How low can the lattice energy of rigid-ion Al₂O₂Se be, over all crystal structures?

Ions are modelled as classical hard spheres with central point charges: Al³⁺ of radius 0.55 Å, O²⁻ of radius 1.4 Å and Se²⁻ of radius 2 Å. Two ions that don't overlap have the energy Z_i Z_j/r, with r in Å, so the unit is e²/(4πε₀ Å), about 14.4 eV. The radii only define a model, which needn't reproduce a real compound. Bound E₀, the infimum of the Ewald energy per formula unit over all periodic arrangements with the composition Al₂O₂Se, at any density and with any cell.

Bounds are rounded outwards (lower ones down, upper ones up), and the separate crystals' energies up. Gaps come from the printed bounds, as does the final percentage saved, which is rounded up.

Onsager spreads each charge over its ion's surface. By Newton's theorem no pair energy changes, and the total with the self-energies Z²/(2R) is a nonnegative field energy. So E₀ ≥ −(18/0.55 + 8/1.4 + 4/2)/2 ≈ −(32.7273 + 5.7143 + 2)/2 ≥ −20.23. Shells of like sign may overlap, since that only lowers their repulsion. So the cations' shells can grow by δ if the anions' shrink by δ. The best δ solves 18/(0.55 + δ)² = 8/(1.4 − δ)² + 4/(2 − δ)², and δ = 0.58 gives E₀ ≥ −(18/1.13 + 8/0.82 + 4/1.42)/2 ≈ −(15.9292 + 9.7561 + 2.8169)/2 ≥ −14.26.

The contact distances are Al–Al 1.1, Al–O 1.95, Al–Se 2.55, O–O 2.8, O–Se 3.4, Se–Se 4, and the radius ratios are 0.39 and 0.28. Each structure type (or its antitype) below has its free parameters tuned within a range and is shrunk until ions touch. Only the nearest shells are listed.
type | O around Al | Se around Al | touching, to 0.5% | volume (Å³) | E, at most
La₂O₂S (c/a = 1.64) | 1 at 1.95, 3 at 2.34 | 3 at 3.14, 3 at 5.02 | Al–O, O–O, O–Se, Se–Se | 91.4 | −10.306
The first is P-3m1 with a = 4.005 and c/a = 1.643, Al at (1/3, 2/3, 0.323), O at (1/3, 2/3, 0.62), Se at (0, 0, 0). Separate crystals, (2/3) Al₂O₃ (corundum type, −12.395 each) + (1/3) Al₂Se₃ (corundum type, −9.023 each), give −11.271, which is lower.
The La₂O₂S type lies 3.954 above the better smearing bound. No shells overlap in it, so all of that is field energy.

More generally, replace each pair energy by a smooth h_ij(r) that is no larger beyond contact. If the matrix of Fourier transforms ĥ_ij(k) is positive semidefinite, the sum of h over all pairs and self-pairs is a sum of squares over k, so E₀ ≥ −[2h_AlAl(0) + 2h_OO(0) + h_SeSe(0)]/2. A semidefinite program takes h_ij as a Gaussian-smoothed pair energy plus a polynomial in r² times a Gaussian, and interval arithmetic verifies it. Its dual is the relaxed optimum, a set of neighbour shells (uncertified, and counted only above 0.02 neighbours) that no crystal need have. Gaps are relative to the best lattice energy found.
method | O touching Al | Se touching Al | h_AlAl(0), h_OO(0), h_SeSe(0) | lower bound | gap | seconds (per Gaussian width)
ionic radii | – | – | 16.364, 2.857, 2.000 | −20.23 | 79% | –
shifted radii | – | – | 7.965, 4.878, 2.817 | −14.26 | 27% | –
degree 3 | 4.41 | 3.17 | 6.073, 4.836, 3.198 | −12.51 | 11% | 1.1
degree 7 | 4.04 | 1.63 | 5.8648, 4.7462, 2.7982 | −12.011 | 6.6% | 2.4
degree 15 | 4 | 1.53 | 5.8402, 4.7424, 2.7632 | −11.965 | 6.2% | 5.0
degree 23 | 4 | 1.52 | 5.8403, 4.7418, 2.7619 | −11.964 | 6.1% | 9.3
So −11.964 ≤ E₀ ≤ −11.271.

nearest shells | relaxed optimum | La₂O₂S type
Al around Al | 11.4 at 3.44, 2.58 at 4.25 | 3 at 3.28, 6 at 4.00
O around Al | 4 at 1.95, 11.3 at 3.73 | 1 at 1.95, 3 at 2.34
Se around Al | 1.52 at 2.55, 3.44 at 4.36 | 3 at 3.14, 3 at 5.02
O around O | 10.2 at 2.80, 8.6 at 4.23 | 3 at 2.80, 6 at 4.00
Se around O | 4.05 at 3.40, 2.1 at 4.87 | 3 at 3.41, 3 at 4.69
Se around Se | 3.07 at 5.51, 22.3 at 8.08 | 6 at 4.00, 2 at 6.58
Without the hard cores between like charges, the bound falls to −12.76, and the optimum has O–O pairs at 2.16 and O–Se pairs at 2.89.

So forming Al₂O₂Se from the separate crystals above can save at most 6.2% of their lattice energy.